The ³L terms of g¹⁴ with Coulomb repulsion on a sphere: a test of Hund's first rule by pair counting

14 electrons occupy the 18 states of one l = 4 shell, without spin–orbit coupling. With n_λ the number of pairs of orbital angular momentum λ,
H = 100 n₀ + 17 n₁ + 20 n₂ − 7 n₃ − n₄ − 17 n₅ − 6 n₆ − 18 n₇ + 20 n₈,
scaled and rounded from Coulomb repulsion on a sphere's surface, less its monopole part. Bound E, the lowest of the four ³L terms, and compare it with the term that Hund's rules pick.

Bounds are rounded outwards (lower ones down, upper ones up), the certificate's collected terms down, and the distance to Hund's term up. Gaps and percentages come from the printed numbers.

Hund's term ⁵N occurs once and contains the determinant with m = 4, …, −4 up and m = 4, 3, 2, 1, 0 down. That has n₀ = 5/9, n₁ = 5, n₂ = 25/9, n₃ ≈ 12.17, n₄ = 5, n₅ ≈ 20.02, n₆ = 65/9, n₇ ≈ 28.81 and n₈ = 85/9, so, from the unrounded numbers, E(⁵N) ≈ −607.43.

Minimizing ⟨H⟩ over mean n_λ ≥ 0, under conditions that every state obeys, bounds E from below. Of the 91 pairs, spin 1 makes Y = n₁ + n₃ + n₅ + n₇ = S(S + 1)/2 + 3·14·12/8 = 64 triplets. L = 8 fixes X = 2 n₁ + 6 n₂ + 12 n₃ + 20 n₄ + 30 n₅ + 42 n₆ + 56 n₇ + 72 n₈ at 72 + 14·12·20 = 3432. So E ≥ −1264.6, at n₅ = 643/13, n₆ = 27 and n₇ = 189/13. The squares of the charge and spin multipoles of rank k ≤ 8 can't be negative: G_k = 14 + 2 Σ R_k n_λ ≥ 0 and G′_k = 42 + 2 (Σ_(λ odd) − 3 Σ_(λ even)) R_k n_λ ≥ 0, with the 6j symbol R_k = 9(−1)^λ{4 4 λ; 4 4 k}. The four holes form pairs too. In a channel of w = 2λ + 1 (singlet) or 3(2λ + 1) (triplet) states, reordering the operators counts h_λ = n_λ + w(1 − 2·14/18) ≥ 0 of them, so n₀ ≥ 5/9, n₁ ≥ 5, n₂ ≥ 25/9, n₃ ≥ 35/3, n₄ ≥ 5, n₅ ≥ 55/3, n₆ ≥ 65/9, n₇ ≥ 25 and n₈ ≥ 85/9. With v particles unpaired (the seniority), the quasi-spin Casimir gives n₀ = (14 − v)(6 − v)/36. Only v = 4 occurs here, so n₀ = 5/9.

Each step imposes the violated condition that raises the bound most. Only the closest runners-up are named, and bounds come from the unrounded minima.
1. G₂ = 14 + (1540 n₀ + 1309 n₁ + 883 n₂ + 334 n₃ − 230 n₄ − 665 n₅ − 791 n₆ − 392 n₇ + 784 n₈)/770 is −63.9 there. Imposing G₂ ≥ 0 gives E ≥ −840.8, at n₃ = 773/36, n₄ = 797/36, n₇ ≈ 42.53 and n₈ = 175/36. In its place, n₈ ≥ 85/9 would give −1008.1, n₁ ≥ 5 would give −1100.0 and G′₆ (which was −35) would give −1102.7.
2. G₄ = 14 + (2002 n₀ + 1001 n₁ − 299 n₂ − 949 n₃ − 467 n₄ + 581 n₅ + 721 n₆ − 784 n₇ + 196 n₈)/1001 is −49.0 there. Imposing G₄ ≥ 0 gives E ≥ −661.4, at n₁ ≈ 11.61, n₃ ≈ 16.64, n₆ ≈ 24.56, n₇ ≈ 35.75 and n₈ ≈ 2.44. In its place, n₅ ≥ 55/3 would give −707.9, n₈ ≥ 85/9 would give −752.2 and G′₇ (which was −33) would give −759.8.
3. Imposing n₀ ≥ 5/9 gives E ≥ −627.1, at n₀ = 5/9, n₁ ≈ 11.13, n₃ = 248/15, n₆ ≈ 24.26, n₇ ≈ 36.34 and n₈ = 153/70. In its place, n₅ ≥ 55/3 would give −639.6.
4. Imposing n₅ ≥ 55/3 gives E ≥ −605.3, at n₀ = 5/9, n₁ = 41/45, n₃ = 126/5, n₅ = 55/3, n₆ = 632/45, n₇ = 176/9 and n₈ = 62/5. In its place, n₈ ≥ 85/9 would give −611.6.
5. Imposing n₂ ≥ 25/9 gives E ≥ −600.9, at n₀ = 5/9, n₁ ≈ 1.60, n₂ = 25/9, n₃ = 732/35, n₅ = 55/3, n₆ ≈ 12.98, n₇ ≈ 23.16 and n₈ ≈ 10.68. In its place, n₁ ≥ 5 would give −603.5.
6. Imposing n₁ ≥ 5 gives E ≥ −599.4, at n₀ = 5/9, n₁ = 5, n₂ = 25/9, n₃ ≈ 11.71, n₄ ≈ 7.29, n₅ = 55/3, n₆ ≈ 7.73, n₇ ≈ 28.96 and n₈ ≈ 8.65. In its place, n₄ ≥ 5 would give −599.8.
7. Imposing n₈ ≥ 85/9 gives E ≥ −594.3, at n₀ = 5/9, n₁ = 5, n₂ = 25/9, n₃ ≈ 8.08, n₄ = 310/27, n₅ ≈ 21.85, n₆ = 74/27, n₇ ≈ 29.08 and n₈ = 85/9.
8. Imposing n₃ ≥ 35/3 gives E ≥ −583.2, at n₀ = 5/9, n₁ = 5, n₂ = 25/9, n₃ = 35/3, n₄ ≈ 6.10, n₅ ≈ 20.33, n₆ ≈ 8.13, n₇ ≈ 27.00 and n₈ = 85/9. In its place, n₆ ≥ 65/9 would give −585.1.
Now all 25 hold. For a certificate, subtract the conditions with rounded multipliers, collect terms, and give all 91 pairs the lowest coefficient:
H ≥ H − 4.038 G₂ − 89.85 h₀ − 13.85 h₂ − 21.03 h₁ − 20.55 h₈ − 3.077 h₃ + 12.78 (Y − 64) + 0.09353 (X − 3432)
≥ −771.927 + 2.074 n₀ + 2.072 n₁ + 2.080 n₂ + 2.073 n₃ + 2.076 n₄ + 2.073 n₅ + 2.076 n₆ + 2.073 n₇ + 2.072 n₈
≥ −771.927 + 91·2.072 ≥ −583.4. The unrounded certificate, which isn't printed, proves the stronger −583.2.

The best ³L vector in 16 determinants, with n_λ ≈ 0.56, 5.12, 2.87, 12.30, 5.61, 19.32, 8.49, 27.26, 9.47, gives E ≤ −572.3. Its excess of 11.1 over −583.4 comes from the certificate's terms (multiplier times value in the unrounded state), led by 4.038·1.12 for G₂ (41%), 21.03·0.117 for h₁ (22%), 3.077·0.635 for h₃ (18%), 13.85·0.0947 for h₂ (12%) and 20.55·0.0281 for h₈ (5%). The linear program (6 ms) leaves a gap of 31% of 35.2, that vector's distance to ⁵N. For O cubic in the fermion operators, O†O + OO† ≥ 0 has no three-body part. These T1 and T2 conditions (0.1 s) raise the bound to −579.4 (gap 20%).
So 28.0 ≤ E − E(⁵N) ≤ 35.2, with the lower bound from the run with T1 and T2, whose own certificate isn't printed. The ³L terms obey Hund's first rule, as is proved from step 4 on.

Lower and upper bounds on the lowest term of each of these types, measured from ⁵N:
term | how many | linear program | + T1, T2 | at most
³G | 5 | 29.0 | 34.9 | 45.5
³H | 7 | 28.1 | 33.6 | 43.6
³I | 5 | 27.0 | 32.0 | 42.1
³K | 6 | 25.7 | 30.1 | 40.9
³L | 4 | 24.2 | 28.0 | 35.2
³M | 4 | 22.5 | 25.7 | 30.7
³N | 2 | 20.6 | 23.3 | 49.1
³O | 2 | 18.5 | 27.8 | 37.4
³Q | 1 | 28.3 | 41.5 | 51.9